Glauber dynamics of the Ising ferromagnet in a field on the stack of kagome layers

Every site of the stack of kagome layers (each site has 4 in-plane bonds and 2 interlayer bonds) has a spin + or −. A configuration's weight has a factor 6/5 per in-plane bond with equal spins, 5/3 per interlayer bond with equal spins and 5 per +. At rate 1 each site is redrawn given the rest. Bound the generator's least nonzero decay rate Δ, for all large periodic systems whose sides are multiples of 6 cells.

All bounds and ranges are rounded outwards (lower limits down, upper ones up). The percentage width comes from the printed bounds.

Dobrushin's bound. A one-site difference between two coupled copies heals at rate 1. It spreads to a neighbour no faster than its influence, the total variation by which it changes that neighbour's law. So Δ ≥ 1 − Σ influence. Throughout, outside neighbours are treated as independent, even if shared or adjacent, which only adds cases. A site's law, as one neighbour (the partner) changes, with one row for each value of its odds:
other neighbours | odds +:− without the partner | P(+) if the partner is +, − | influence (decimals rounded up)
in-plane bond (largest only):
in-plane +++, interlayer −− | 1944:625 | 11664/14789, 324/449 | 0.0671
in-plane ++−, interlayer +− | 6:1 | 36/41, 5/6 | 11/246
in-plane ++−, interlayer −− | 54:25 | 324/449, 9/14 | 495/6286
in-plane +−−, interlayer +− | 25:6 | 5/6, 125/161 | 55/966
in-plane +−−, interlayer −− | 3:2 | 9/14, 5/9 | 11/126
in-plane −−−, interlayer ++ | 15625:1944 | 3125/3449, 78125/89789 | 0.0360
in-plane −−−, interlayer +− | 625:216 | 125/161, 3125/4421 | 0.0696
in-plane −−−, interlayer −− | 25:24 | 5/9, 125/269 | 220/2421
interlayer bond (largest only):
in-plane ++++, interlayer − | 3888:625 | 1296/1421, 11664/14789 | 0.1234
in-plane +++−, interlayer − | 108:25 | 36/41, 324/449 | 0.1565
in-plane ++−−, interlayer + | 25:3 | 125/134, 5/6 | 20/201
in-plane ++−−, interlayer − | 3:1 | 5/6, 9/14 | 4/21
in-plane +−−−, interlayer + | 625:108 | 3125/3449, 125/161 | 0.1297
in-plane +−−−, interlayer − | 25:12 | 125/161, 5/9 | 320/1449
in-plane −−−−, interlayer + | 15625:3888 | 78125/89789, 3125/4421 | 0.1633
in-plane −−−−, interlayer − | 625:432 | 3125/4421, 125/269 | 0.2422
With the largest influences rounded up, 1 − (4·0.0909 + 2·0.2422) gives Δ ≥ 0.152.

Pairs. Minus the generator is a sum H of projectors hₓ = 1 − (conditional average over site x), which commute unless adjacent, so H² ≥ H + Σ{h,h′} over bonds. Also {h,h′} ≥ −c(h + h′), with c the two sites' maximal correlation given the rest. The largest distinct values:
bond | their odds without each other | joint weights | c²
in-plane | 25:24, 25:24 | [[625,500], [500,576]] | 110000²/(1125·1076·1125·1076) = 0.00826
interlayer | 625:432, 625:432 | [[390625,162000], [162000,186624]] | 0.05865
So the largest c on each bond equals the largest influence, and this gains nothing on Dobrushin.

The coefficient of h may depend on the other sites, which h leaves alone. An exact check shows {h,h′} + ah + a′h′ ≥ 0 with these a, listed by the site's odds without its partner, for partner +, −:
interlayer bond: 432:25 → 0.11, −0.04; 3888:625 → 0.21, −0.05; 625:108 → 0.19, −0.02; 15625:3888 → 0.23, 0.02; 625:432 → 0.58, 0.31; 12:1 → 0.13, −0.04; 108:25 → 0.26, −0.05; 25:3 → 0.18, −0.06; 25:12 → 0.39, 0.1; 3:1 → 0.31, −0.01
in-plane bond: 24:1 → 0.04, −0.02; 216:25 → 0.06, −0.02; 1944:625 → 0.12, −0.05; 50:3 → 0.05, −0.02; 54:25 → 0.18, −0.07; 625:54 → 0.04, −0.01; 25:6 → 0.09, −0.04; 15625:1944 → 0.05, −0.02; 625:216 → 0.13, −0.05; 25:24 → 0.47, −0.06; 6:1 → 0.07, −0.02; 3:2 → 0.28, −0.1
Over its bonds, a site's a add up, for example, to 2·0.13 − 0.02 + 3·0.05 = 0.39 amid in-plane +++−, interlayer ++; −0.04 + 0.26 − 0.02 + 3·0.07 = 0.41 amid in-plane +++−, interlayer +−; 2·0.18 − 2·0.02 + 2·0.04 = 0.4 amid in-plane ++−−, interlayer ++; −0.06 + 0.31 + 2·0.09 − 2·0.02 = 0.39 amid in-plane ++−−, interlayer +−; −2·0.01 − 2·0.07 + 2·0.28 = 0.4 amid in-plane ++−−, interlayer −−; 2·0.19 − 3·0.01 + 0.05 = 0.4 amid in-plane +−−−, interlayer ++; −0.02 + 0.39 − 3·0.04 + 0.13 = 0.38 amid in-plane +−−−, interlayer +−. The largest possible sum is 0.41, so Δ ≥ 0.59.

Clusters. A semidefinite program shares the products in H² among the bonds and the connected sets of k sites, so that each set's Σb{h,h′} + Σah is ≥ 0 for every boundary. Then Δ ≥ 1 − Σa, summed over the sets that contain a site.
k | shapes | boundary cases | Δ ≥ (each a constant) | Δ ≥ (each a depends on the neighbours) | unknowns in the latter | seconds
2 | 2 | 133 | 0.152 | 0.640 | 44 | 0.07
3 | 4 | 2235 | 0.231 | 0.733 | 241 | 5
Without the positive products of non-neighbours, k = 3 gives 0.668.

Upper bound. Δ ≤ ⟨H²⟩/⟨H⟩ for any test function. Take Σεₓuₓ, with u = 1, −1 on +, − and ε of one sign. With dₓ = hₓuₓ, the ratio is 1 + 2Σ_bonds Re(ε*ε′)⟨dd′⟩/Σ_sites |ε|²⟨d²⟩. Each average lies between its extremes over all boundary conditions of a surrounding patch:
patch | ⟨d²⟩ | ⟨dd′⟩ in-plane | ⟨dd′⟩ interlayer | Δ ≤
12 sites (0.04 s) | 0.152 to 0.278 | −0.0112 to −0.0024 | −0.0292 to −0.0092 | 0.900
14 sites (0.06 s) | 0.153 to 0.235 | −0.00863 to −0.00249 | −0.0242 to −0.0092 | 0.880
20 sites (2 s) | 0.153 to 0.209 | −0.00511 to −0.00252 | −0.0144 to −0.0093 | 0.863
Per cell, the last is 1 + (−12·0.00252 − 6·0.0093)/(3·0.209). So 0.733 ≤ Δ ≤ 0.863, a width of 15% of the upper bound.